The Hartree–Fock weight in triplet m-xylylene, from energy moments

m-Xylylene, C₈H₈, is the planar ring C(CH₂)–CH–C(CH₂)–CH–CH–CH, numbered 1 to 6 in that order, with C7 on C1 and C8 on C3. The ring atoms lie on a circle in the yz plane, with z pointing from its centre to C2 and numbers increasing from +z towards +y, and outside bonds are radial (120° angles within substituents). Its bonds, and their symmetric copies, are C1–C2 = 1.42, C3–C4 = 1.43, C4–C5 = 1.39, C1–C7 = 1.41 and C–H = 1.09 Å. Ĥ is the Coulomb Hamiltonian of 8 π electrons (48 more are frozen) in 8 orbitals: π₁² π₂² π₃² π₄¹ π₅¹ of Hartree–Fock (ROHF) in cc-pVDZ, and the 3 virtual π combinations closest to the STO-3G space. Its rounded integrals define a finite-basis problem, not the continuum one. Energies are in mEh, with totals counted from E(ROHF) = −307.548 Eh. The spin-averaged Fock levels are π₁ −507, π₂ −373 (24% each on C1 and C3), π₃ −352 (35% on C5), π₄ −103 (42% each on C7 and C8), π₅ −101 (37% each on C7 and C8), π₆ 264 (37% on C5), π₇ 297 (26% each on C1 and C3) and π₈ 481 (18% each on C1 and C3). Percentages are uncertified weights of orbitals on atoms and, below, of vectors in excitations i → a of the ROHF determinant (only the largest are listed).

ψ is the lowest of 1192 ³B₂ states (in C₂v), with energy E₀. Bound w = |⟨Φ|ψ⟩|², for the ROHF determinant Φ, from its Lanczos coefficients a_k (diagonal) and b_k, which encode its energy moments, and a sharp floor under the second level. Bounds are rounded outwards. Widths are taken from the printed bounds; other table entries, intermediate steps and diagnostics use unrounded values.

As exceptions, (V/D)², the share of the variance and the share of the slack come from the printed numbers.

The second ³B₂ level (28% π₂ → π₅), rounded down, is β = 66. A verified Cholesky factorization of Ĥ − β plus a rank-one term proves that only ψ lies below it (this step needs the whole matrix, and is not timed below). So w is Φ's whole weight below 66. These are the heaviest excitations in ψ, each with the norm V and mean energy D of its part of ĤΦ, and the first-order weight (V/D)² (all uncertified):
excitation | coupling V | energy D | (V/D)² | weight in ψ
π₂ → π₇ | 63 | 446 | 0.020 | 0.036
π₃ → π₆ | 38 | 338 | 0.013 | 0.022
π₂ π₃ → π₆ π₇ | 76 | 872 | 0.0076 | 0.012
π₃² → π₆² | 70 | 749 | 0.0087 | 0.010
π₂ → π₅ | 0 | – | 0 | 0.010

Their V² make up 30% of the variance, b₁² = 230.58². With a₁ = 0, Cantelli's inequality gives w ≥ 66²/(66² + 230.58²) ≈ 0.075. Next, a₂ = 788.83, so the Ritz values are 394.415 ∓ √(394.415² + 230.58²) = −62.46 and 851.29. As E₀ is below the first, averaging (Ĥ − 851.29)² in Φ gives w ≤ (230.58² + 851.29²)/913.75² ≈ 0.932 (Gauss). For the other side, the pivots of the Lanczos matrix minus β start from d₁ = −66, with d₂ = 788.83 − 66 + 230.58²/66 = 1528.4. Closing the chain with a* = β + b₂²/d₂ = 66 + 420.51²/1528.4 = 181.7 makes β an eigenvalue, with the levels −140.1, 66 and 1044.6 (Gauss–Radau) and the lowest eigenvector (1, −0.6077, 0.7940). No spectrum with these moments has less weight below β (Chebyshev–Markov–Stieltjes), so w ≥ 1/(1 + 0.6077² + 0.7940²) ≈ 0.500.

Repeating this for 10 steps (16 ms to find a_k and b_k), the lowest levels also enclose E₀ (Lehmann, Ritz). The last column uses the uncertified w = 0.8247:
k | a_k | b_k | d_k | a* | E₀ ≥ | E₀ ≤ | w ≥ | w ≤ | width/(1 − w)
1 | 0 | 231 | −66 | −740 | −805.6 | 0 | 0.075 | 1 | 5.3
2 | 789 | 421 | 1528 | 182 | −140.2 | −62.4 | 0.500 | 0.932 | 2.5
3 | 1072 | 635 | 890 | 519 | −97.8 | −74.9 | 0.701 | 0.894 | 1.1
4 | 1520 | 734 | 1001 | 603 | −86.9 | −79.1 | 0.789 | 0.872 | 0.47
5 | 1384 | 763 | 781 | 812 | −84.3 | −81.0 | 0.816 | 0.858 | 0.24
6 | 1349 | 789 | 537 | 1224 | −83.8 | −82.2 | 0.822 | 0.845 | 0.13
7 | 1657 | 706 | 434 | 1217 | −83.65 | −83.14 | 0.8237 | 0.8330 | 0.053
8 | 1658 | 705 | 441 | 1192 | −83.62 | −83.47 | 0.8242 | 0.8273 | 0.018
9 | 1727 | 687 | 535 | 947 | −83.608 | −83.563 | 0.82446 | 0.82544 | 0.0056
10 | 1657 | 782 | 710 | 927 | −83.602 | −83.584 | 0.82457 | 0.82497 | 0.0023

At k = 3, 64% of the slack is in the lower bound, whose spectrum puts 0.23 at 66. The true second level has 0.064, and the heaviest excited levels have 0.064 at 66 (28% π₂ → π₅), 0.017 at 396 (13% π₂ → π₇) and 0.011 at 404 (11% π₂ π₃ → π₅ π₆), uncertified. Lowering β to −9 or −54 would leave w ≥ 0.407 or 0.049. Knowing E₀ = −83.60 would give Eckart's w ≥ 66/149.60 ≈ 0.441, and Gordon's w ≤ 1/(1 + (83.60/230.58)²) ≈ 0.884, and then [0.765, 0.853] at k = 2, [0.810, 0.841] at k = 3 and [0.821, 0.832] at k = 4.